Ground-state bootstrap of a chain of quartic oscillators

On the whole of ℝ⁴, with ħ = 1, H = ½(p_x² + p_y² + p_z² + p_w²) + V and
  V = (x² + y² + z² + w²) + 0.5(x⁴ + y⁴ + z⁴ + w⁴) + 0.5(z − w)² + 3[(x² − y²)² + (y² − z²)²] + 0.5x².
Bound the ground energy E₀ on both sides.

Bounds, including derived ones, are rounded outwards (lower ones down, upper ones up). Widths, growth factors and percentages come from the printed numbers.

Expanded, V = 3.5x⁴ − 6x²y² + 6.5y⁴ − 6y²z² + 3.5z⁴ + 0.5w⁴ + 1.5x² + y² + 1.5z² − zw + 1.5w². The ground state is invariant under y → −y, x → −x and (z, w) → (−z, −w). The partial derivatives of V are
  V_x = 14x³ − 12xy² + 3x
  V_y = −12x²y + 26y³ − 12yz² + 2y
  V_z = −12y²z + 14z³ + 3z − w
  V_w = 2w³ − z + 3w
Stationarity, ⟨[H, O]⟩ = 0, gives
  O = xp_x: ⟨p_x²⟩ = 14⟨x⁴⟩ − 12⟨x²y²⟩ + 3⟨x²⟩
  O = yp_y: ⟨p_y²⟩ = −12⟨x²y²⟩ + 26⟨y⁴⟩ − 12⟨y²z²⟩ + 2⟨y²⟩
  O = zp_z: ⟨p_z²⟩ = −12⟨y²z²⟩ + 14⟨z⁴⟩ + 3⟨z²⟩ − ⟨zw⟩
  O = wp_w: ⟨p_w²⟩ = 2⟨w⁴⟩ − ⟨zw⟩ + 3⟨w²⟩
  O = zp_w − wp_z: 12⟨y²zw⟩ − 14⟨z³w⟩ + 2⟨zw³⟩ − ⟨z²⟩ + ⟨w²⟩ = 0
So E₀ = ⟨ε⟩, with ε = 10.5x⁴ − 18x²y² + 19.5y⁴ − 18y²z² + 10.5z⁴ + 1.5w⁴ + 3x² + 2y² + 3z² − 2zw + 3w².

Every state has ⟨O†O⟩ ≥ 0, and the ground state also has ⟨O†[H, O]⟩ ≥ 0, as O cannot lower its energy. For O = ∂_x + W, with a polynomial W, these are ⟨P⟩ ≥ 0 and ⟨N⟩ ≥ 0, where
  P = xV_x + W² − W_x, N = ½V_xx − 2WV_x + 0.5|∇W|², and likewise in the other variables.

From below:
  O = ∂_x + 1.8x: P₁ = 14x⁴ − 12x²y² + 6.24x² − 1.8
  O = ∂_y + 1.7y: P₂ = −12x²y² + 26y⁴ − 12y²z² + 4.89y² − 1.7
  O = ∂_z + 1.8z − 0.3w: P₃ = −12y²z² + 14z⁴ + 6.24z² − 2.08zw + 0.09w² − 1.8
  O = ∂_w − 0.3z + 1.9w: P₄ = 2w⁴ + 0.09z² − 2.14zw + 6.61w² − 1.9
  ε − 0.5P₁ − 0.5P₂ − 0.5P₃ − 0.5P₄ = 3.5x⁴ − 6x²y² + 6.5y⁴ − 6y²z² + 3.5z⁴ + 0.5w⁴ − 0.12x² − 0.445y² − 0.165z² + 0.11zw − 0.35w² + 3.6
This equals 3.38 + vᵀGv, where the positive pivots of G's Gaussian elimination show that it is a sum of squares:
  v = (w², zw, z², y², x², 1), G = [0.5, 0, −0.1, 0, 0, −0.175; 0, 0.2, 0, 0, 0, 0.055; −0.1, 0, 3.5, −3, 0, −0.0825; 0, 0, −3, 6.5, −3, −0.2225; 0, 0, 0, −3, 3.5, −0.06; −0.175, 0.055, −0.0825, −0.2225, −0.06, 0.22], pivots ≈ 0.50, 0.20, 3.5, 3.9, 1.2, 0.034
Hence E₀ ≥ 3.38.

From above:
  O = ∂_x + 4.6x: N₅ = −128.8x⁴ + 110.4x²y² − 6.6x² − 6y² + 12.08
  O = ∂_y + 6.4y: N₆ = 153.6x²y² − 332.8y⁴ + 153.6y²z² − 6x² + 13.4y² − 6z² + 21.48
  O = ∂_z + 4.7z + 0.1w: N₇ = 112.8y²z² + 2.4y²zw − 131.6z⁴ − 2.8z³w − 6y² − 7.2z² + 8.8zw + 0.2w² + 12.55
  O = ∂_w + 0.1z + 2.3w: N₈ = −0.4zw³ − 9.2w⁴ + 0.2z² + 4zw − 10.8w² + 4.15
  −ε − 0.15N₅ − 0.1N₆ − 0.14N₇ − 0.24N₈ = 8.82x⁴ − 13.92x²y² + 13.78y⁴ − 13.152y²z² − 0.336y²zw + 7.924z⁴ + 0.392z³w + 0.096zw³ + 0.708w⁴ − 1.41x² − 1.6y² − 1.44z² − 0.192zw − 0.436w² − 6.713
This equals −8.4 + vᵀGv:
  v = (w², zw, z², y², x², 1), G = [0.708, 0.048, −0.1, 0, 0, −0.218; 0.048, 0.2, 0.196, −0.168, 0, −0.096; −0.1, 0.196, 7.924, −6.576, 0, −0.72; 0, −0.168, −6.576, 13.78, −6.96, −0.8; 0, 0, 0, −6.96, 8.82, −0.705; −0.218, −0.096, −0.72, −0.8, −0.705, 1.687], pivots ≈ 0.71, 0.20, 7.7, 8.3, 3.0, 0.082
Hence E₀ ≤ 8.4.

Give weight 1 to x, y, z and w and weight 2 to each momentum. Both conditions, for all O up to a total weight, and stationarity, for products of two such O, form a semidefinite program in the moments. Its least and greatest ⟨H⟩ bound E₀, and its duals are checked exactly. The width between the bounds is relative to the zero-point energy, E₀ − min V ≈ 4.57.

constraints | free moments | lower | upper | width | seconds
⟨V⟩ with position moments only | 19 | 0 | none | — | 0.06
weight 2, without ⟨O†[H, O]⟩ ≥ 0 | 18 | 3.45 | none | — | 0.09
weight 2 (19 operators) | 18 | 3.45 | 8.25 | 1.1 | 0.1
weight 3 (55 operators) | 56 | 4.560 | 4.73 | 0.037 | 0.5
weight 4 (140 operators) | 138 | 4.57323 | 4.5771 | 8.5×10⁻⁴ | 5
weight 5 (316 operators) | 322 | 4.5735008 | 4.573520 | 4.2×10⁻⁶ | 120

Trial states give E₀ ≤ 4.599 (Hartree product) and E₀ ≤ 4.5735034 (15 oscillator states a variable). The bootstrap's upper bound passes the first at weight 4.

With constraints left out at weight 3, each bound's distance from the opposite end of the best interval, [4.5735008, 4.5735034], grows by the factor in brackets:

restriction | lower | upper
⟨O†[H, O]⟩ ≥ 0 only to weight 2, stationarity kept | 3.45 (×83) | 8.25 (×23)
⟨O†O⟩ only to weight 2 | 3.45 (×83) | 7.99 (×22)
no O of weight 3 acts on x | 4.26 (×23) | 5.20 (×4.0)
no O of weight 3 acts on y | 4.09 (×36) | 5.39 (×5.2)
no O of weight 3 acts on z | 4.25 (×24) | 5.20 (×4.0)

The same constraints bound other means. The further columns are uncertified.

mean of | certified at weight 3 | a loose optimum at weight 2, without ⟨O†[H, O]⟩ ≥ 0 | Hartree product state
x² | [0.174, 0.192] | 0.27 | 0.18
y² | [0.159, 0.186] | 0.29 | 0.17
z² | [0.175, 0.194] | 0.28 | 0.18
w² | [0.2399, 0.2431] | 0.27 | 0.24
x²y² | [0.031, 0.048] | 0.080 | 0.030
zw | [0.0162, 0.0222] | 0.041 | 0 within 10⁻⁴
y²w² | [0.038, 0.049] | 0.080 | 0.040
x⁴ | [0.089, 0.106] | 0.075 | 0.088
p_x² | [1.390, 1.472] | 0.91 | 1.41

The variance of w is at least 0.239, so the dipole sum rule makes its polarizability at least 4 × 0.239² ≥ 0.228. A Gaussian with variances 0.17, 0.16, 0.17 and 0.24 gives E₀ ≤ 4.6688, above the best upper bound by 2.1% of the zero-point energy. The harmonic approximation min V + ½Σω, with min V ≈ 0 and ω ≈ 1.41, 1.41, 1.73, 2, gives 3.275, which is provably too low.